Anticommuting sets for an Ising model with transverse fields on some sites on a graph of five sites and six bonds

Each site has a spin ½ with Pauli matrices X, Y, Z, and a string is a product of these. Enclose the lowest eigenvalue E₀ of
  (a) H = 4Z₁Z₂ + 3Z₁Z₃ + 2Z₂Z₃ + 4Z₂Z₄ + 3Z₃Z₄ + 3Z₃Z₅ − 4X₃ − 4X₄ − 4X₅
  (b) H = −2Z₁Z₂ − 3Z₁Z₃ − 3Z₂Z₃ − 2Z₂Z₄ − 3Z₃Z₄ − 3Z₃Z₅ − 3X₃
  (c) H = 2Z₁Z₂ + Z₁Z₃ + Z₂Z₃ + 2Z₂Z₄ + Z₃Z₄ + Z₃Z₅ − 3X₂ − 2X₄

Bounds are rounded outwards (lower ones down, upper ones up). Percentages come from the rounded numbers as printed.

(a) Giving each term its own lowest eigenvalue, E₀ ≥ −31. These terms anticommute:
  Z₁Z₃ with X₃
  Z₂Z₃ with X₃
  Z₂Z₄ with X₄
  Z₃Z₄ with X₃, X₄
  Z₃Z₅ with X₃, X₅
A sum Σ aP of mutually anticommuting strings squares to Σ a², so it is at least −√(Σ a²). Splitting the terms into such groups,
  −4X₃ + 3Z₁Z₃ ≥ −√(16 + 9) = −5
  −4X₄ + 4Z₂Z₄ ≥ −√(16 + 16) = −4√2
  −4X₅ + 3Z₃Z₅ ≥ −√(16 + 9) = −5
  4Z₁Z₂ + 2Z₂Z₃ + 3Z₃Z₄ ≥ −9 (term by term)
and E₀ ≥ −19 − 4√2 ≥ −24.6569.

Putting a = ⟨P⟩ gives Σ⟨P⟩² ≤ 1 on any such set. These inequalities can be added with weights, even where the sets overlap. The weighted sets
  3 × {Z₁Z₂}
  3 × {Z₁Z₃, X₃}
  2 × {Z₂Z₃, X₃}
  4 × {Z₂Z₄, X₄}
  1 × {Z₃Z₄, X₃}
  2 × {Z₃Z₄, X₄}
  4 × {Z₃Z₅, X₅}
add up to 3⟨Z₁Z₂⟩² + 3⟨Z₁Z₃⟩² + 2⟨Z₂Z₃⟩² + 4⟨Z₂Z₄⟩² + 3⟨Z₃Z₄⟩² + 4⟨Z₃Z₅⟩² + 6⟨X₃⟩² + 6⟨X₄⟩² + 4⟨X₅⟩² ≤ 19. By Cauchy–Schwarz, with each squared coupling divided by its coefficient in that sum,
  ⟨H⟩² ≤ 19·(16/3 + 9/3 + 4/2 + 16/4 + 9/3 + 9/4 + 16/6 + 16/6 + 16/4) = 6593/12,
so E₀ ≥ −23.4397.

For an upper bound, take these blocks side by side (unnormalized, with Z = 1 on ↑):
  |↑↓⟩ on sites 1 and 2, with ⟨Z₁⟩ = 1, ⟨Z₂⟩ = ⟨Z₁Z₂⟩ = −1
  2|↑↑↑⟩ + 2|↑↑↓⟩ + |↑↓↑⟩ + |↑↓↓⟩ + 7|↓↑↑⟩ + 4|↓↑↓⟩ + 2|↓↓↑⟩ + |↓↓↓⟩ on sites 3, 4 and 5, with ⟨X₃⟩ = 5/8, ⟨Z₃⟩ = −3/4, ⟨X₄⟩ = 11/20, ⟨Z₄⟩ = 33/40, ⟨X₅⟩ = 7/8, ⟨Z₃Z₄⟩ = −27/40, ⟨Z₃Z₅⟩ = −9/20
A term's mean is the product of its parts' means in the blocks. This gives ⟨H⟩ = 4·(−1) + 3·(−3/4) + 2·(−1)·(−3/4) + 4·(−1)·(33/40) + 3·(−27/40) + 3·(−9/20) − 4·(5/8) − 4·(11/20) − 4·(7/8) = −157/8 = −19.625.

Hence −23.4397 ≤ E₀ ≤ −19.625, a gap of 19% of the trial energy's depth below the spectrum's mean (at 0). Numerically (uncertified) E₀ ≈ −19.6570, so the lower bound has over 99% of the slack.

(b) Term by term, E₀ ≥ −19. These terms anticommute:
  Z₁Z₃ with X₃
  Z₂Z₃ with X₃
  Z₃Z₄ with X₃
  Z₃Z₅ with X₃
Grouping the terms,
  −3X₃ − 3Z₁Z₃ ≥ −√(9 + 9) = −3√2
  −2Z₁Z₂ − 3Z₂Z₃ − 2Z₂Z₄ − 3Z₃Z₄ − 3Z₃Z₅ ≥ −13 (term by term)
and E₀ ≥ −13 − 3√2 ≥ −17.2427.

The weighted sets
  2 × {Z₁Z₂}
  3 × {Z₁Z₃, X₃}
  3 × {Z₂Z₃, X₃}
  2 × {Z₂Z₄}
  3 × {Z₃Z₄, X₃}
  3 × {Z₃Z₅, X₃}
add up to 2⟨Z₁Z₂⟩² + 3⟨Z₁Z₃⟩² + 3⟨Z₂Z₃⟩² + 2⟨Z₂Z₄⟩² + 3⟨Z₃Z₄⟩² + 3⟨Z₃Z₅⟩² + 12⟨X₃⟩² ≤ 16. By Cauchy–Schwarz,
  ⟨H⟩² ≤ 16·(4/2 + 9/3 + 9/3 + 4/2 + 9/3 + 9/3 + 9/12) = 268,
so E₀ ≥ −2√67 ≥ −16.3708.

For an upper bound, take these blocks side by side:
  |↓↓⟩ on sites 1 and 2, with ⟨Z₁⟩ = ⟨Z₂⟩ = −1, ⟨Z₁Z₂⟩ = 1
  |↑↓↓⟩ + 7|↓↓↓⟩ on sites 3, 4 and 5, with ⟨X₃⟩ = 7/25, ⟨Z₃⟩ = −24/25, ⟨Z₄⟩ = −1, ⟨Z₃Z₄⟩ = ⟨Z₃Z₅⟩ = 24/25
This gives ⟨H⟩ = −2 − 3·(−1)·(−24/25) − 3·(−1)·(−24/25) − 2·(−1)·(−1) − 3·(24/25) − 3·(24/25) − 3·(7/25) = −16.36.

Hence −16.3708 ≤ E₀ ≤ −16.36, a gap of 0.066% of the trial energy's depth below the spectrum's mean (at 0). Numerically E₀ ≈ −16.3693, so the upper bound has 86% of the slack.

(c) Term by term, E₀ ≥ −13. These terms anticommute:
  Z₁Z₂ with X₂
  Z₂Z₃ with X₂
  Z₂Z₄ with X₂, X₄
  Z₃Z₄ with X₄
Grouping the terms,
  −3X₂ + 2Z₁Z₂ ≥ −√(9 + 4) = −√13
  −2X₄ + 2Z₂Z₄ ≥ −√(4 + 4) = −2√2
  Z₁Z₃ + Z₂Z₃ + Z₃Z₄ + Z₃Z₅ ≥ −4 (term by term)
and E₀ ≥ −4 − 2√2 − √13 ≥ −10.4340.

The weighted sets
  8 × {Z₁Z₂, X₂}
  3 × {Z₁Z₃}
  4 × {Z₂Z₃, X₂}
  2 × {Z₂Z₄, X₂}
  6 × {Z₂Z₄, X₄}
  4 × {Z₃Z₄, X₄}
  3 × {Z₃Z₅}
add up to 8⟨Z₁Z₂⟩² + 3⟨Z₁Z₃⟩² + 4⟨Z₂Z₃⟩² + 8⟨Z₂Z₄⟩² + 4⟨Z₃Z₄⟩² + 3⟨Z₃Z₅⟩² + 14⟨X₂⟩² + 10⟨X₄⟩² ≤ 30. By Cauchy–Schwarz,
  ⟨H⟩² ≤ 30·(4/8 + 1/3 + 1/4 + 4/8 + 1/4 + 1/3 + 9/14 + 4/10) = 674/7,
so E₀ ≥ −9.8126.

For an upper bound, take these blocks side by side:
  2|↓↑↑⟩ + 6|↓↑↓⟩ + 2|↓↓↑⟩ + 3|↓↓↓⟩ on sites 1, 2 and 4, with ⟨Z₁⟩ = −1, ⟨X₂⟩ = 44/53, ⟨Z₂⟩ = 27/53, ⟨X₄⟩ = 36/53, ⟨Z₄⟩ = −37/53, ⟨Z₁Z₂⟩ = ⟨Z₂Z₄⟩ = −27/53
  |↑↓⟩ on sites 3 and 5, with ⟨Z₃⟩ = 1, ⟨Z₃Z₅⟩ = −1
This gives ⟨H⟩ = 2·(−27/53) − 1 + 27/53 + 2·(−27/53) − 37/53 − 1 − 3·(44/53) − 2·(36/53) = −428/53 ≤ −8.0754.

Hence −9.8126 ≤ E₀ ≤ −8.0754, a gap of 22% of the trial energy's depth below the spectrum's mean (at 0). Numerically E₀ ≈ −8.0953, so the lower bound has 99% of the slack.